A two-dimensional exciton with Rashba coupling in both bands

In effective atomic units, H = ½p² + ½(σ_xp_y − σ_yp_x) − 0.4(τ_xp_y − τ_yp_x) − 1/r describes the relative motion at zero total momentum, with Pauli matrices σ and τ for the two carriers and no exchange. Enclose E, the lowest level with J_z = L_z + (σ_z + τ_z)/2 = 0 and even parity under x → −x combined with σ_xτ_x, in the 2D continuum.

Bounds are rounded outwards (lower ones down, upper ones up), and each ε up to which W ≥ 0 is proved is rounded down. Gaps and percentages come from the printed numbers.

The mirror parity makes the two helicities equal, so the couplings add. Without the attraction, H₀ has in this sector the lowest band ½p² − √((0.1p_y)² + (0.1p_x)²). Its minimum is at |p| = 0.1, where the energy is E₀ = −0.1²/2 = −0.005. Below, a label (m, spin) stands for its normalized projection on the mirror sector, so that m = 0 with ↑↓ has the spinor (|↑↓⟩ + |↓↑⟩)/√2.

Absorbing the coupling into a matrix gauge field costs at most (0.81 + 0.81)/2, so the diamagnetic inequality gives E ≥ −2 − 0.81 = −2.81. Giving 0.475p² to the attraction puts its lowest level in this sector, n = 1/2, at −2/0.95. Then the band of H₀ − 0.475p² starts at −0.1²/0.1 = −0.1. Together, E ≥ −2.206. From above, the trial function e^(−λr) with n, m, spin = 1/2, 0, ↑↓ has ⟨H⟩ = 0.5λ² − 2λ, and λ = 2 gives E ≤ −2.

To prove E ≥ ε, show that H − ε has no negative eigenvalue. For a share t of the kinetic energy, write H − ε = [t(p² + λ²)/2 − 1/r] + W. The bracket is diagonal in the Sturmians, which are Coulomb functions with the common exponent λ and ⟨1/r⟩ = 1. Its entries are tλn − 1, with n = radial nodes + |m| + ½, so only the first few are negative. If W ≥ 0, then W ≥ WP(PWP)⁻¹PW for any projector P (Aronszajn), and with P on a few Sturmians that leaves a finite matrix. For one function φ, with w = ⟨s, Wφ⟩ on each Sturmian s, the determinant changes sign, so that one negative eigenvalue is lifted, if ⟨φ, Wφ⟩ + Σw²/(tλn − 1) < 0. Sturmians left out of a table have w = 0.

Take t = 0.952, λ = 2 and ε = −2.011. Then the band of H₀ − 0.476p² starts at −0.1²/0.096 = −5/48. That is at least ε + tλ²/2 = −0.107, so W ≥ 0. For the single Sturmian φ with n, m, spin = 1/2, 0, ↑↓,
  Wφ = [0.048/r + 0.011 + ½(σ_xp_y − σ_yp_x) − 0.4(τ_xp_y − τ_yp_x)]φ.
The table has each operator's element between s and φ at λ = 1. By scaling, w is their sum with the weights 0.011/2 = 0.0055, 0.5 and −0.4, plus 0.048 for s = φ.
s (n, m, spin) | overlap | σ_xp_y − σ_yp_x | τ_xp_y − τ_yp_x | w | tλn − 1 | w²/(tλn − 1)
1/2, 0, ↑↓ | 1/2 | 0 | 0 | 0.05075 | −0.048 | −0.05366
3/2, 0, ↑↓ | −1/2 | 0 | 0 | −0.002750 | 1.856 | 4.1e-6
3/2, 1, ↓↓ | 0 | √2/2 | √2/2 | 0.07071 | 1.856 | 0.002694
The last column and ⟨φ, Wφ⟩ = 0.05075 add up to −2.1e-4 < 0. That lifts the bracket's only negative entry, so E ≥ −2.011.

Now P takes all Sturmians with n ≤ N. The upper bound is Rayleigh–Ritz's in the same shells, with its own λ, and both are checked in interval arithmetic.
N | functions | λ | t | lower | upper | gap/binding | seconds, given λ
1/2 | 1 | 2 | 0.952 | −2.0103 | −2.0000 | 0.0051 | 0.009
3/2 | 3 | 2 | 0.95 | −2.00998167 | −2.0099751 | 3.3e-6 | 0.007
5/2 | 5 | 2 | 0.95 | −2.0099813743 | −2.0099813662 | 4.0e-9 | 0.007
The binding energy obeys 2.0049813662 ≤ E₀ − E ≤ 2.0049813743, and relative gaps use its lower end. The earlier lower bounds fall short of the best upper one by 40% (diamagnetic inequality), 9.8% (shared kinetic energy) and 0.051% (one-function projection).

Perturbation theory from −2 adds −0.01 (|m| = 1) at second order. Its total, −2.0100000, is below the best lower bound by 0.00093% of the binding energy.

At N = 1/2 and λ = 2, a small t leaves more Sturmians with tλn < 1, and a large t makes W ≥ 0 fail sooner:
t | 1/(tλ) | W ≥ 0 is proved up to ε = | lower
0.1 | 5.00 | −0.206 | none found
0.2 | 2.50 | −0.407 | none found
0.5 | 1.00 | −1.010 | −2.041
0.952 | 0.525 | −2.009 | −2.0103
0.97 | 0.515 | −2.1067 | −2.1067

The best Ritz function's moments (uncertified), with the first trial's in brackets, are ⟨1/r⟩ ≈ 4.00 (4.00), ⟨r⟩ ≈ 0.500 (0.500), ⟨σ_xp_y − σ_yp_x⟩ ≈ −0.199 (0), ⟨τ_xp_y − τ_yp_x⟩ ≈ −0.199 (0) and ⟨σ·τ⟩ ≈ 1.00 (1.00).

Other levels, bounded the same way:
sector | level | lower | upper | level − E ≥ | ≤
J_z = 0, odd mirror parity | 1 | −2.7277 | −2.7276 | −0.7178 | −0.7176
J_z = 1 | 1 | −2.4324 | −2.4323 | −0.4225 | −0.4223
J_z = 2 | 1 | −0.8487 | −0.8486 | 1.1612 | 1.1614

Varying a factor on the coupling:
factor | E₀ | binding at least | at most
0.3 | −0.00045 | 2.0004 | 2.0005
0.7 | −0.00245 | 2.0024 | 2.0025
1 | −0.005 | 2.0049 | 2.0050
1.4 | −0.0098 | 2.0097 | 2.0098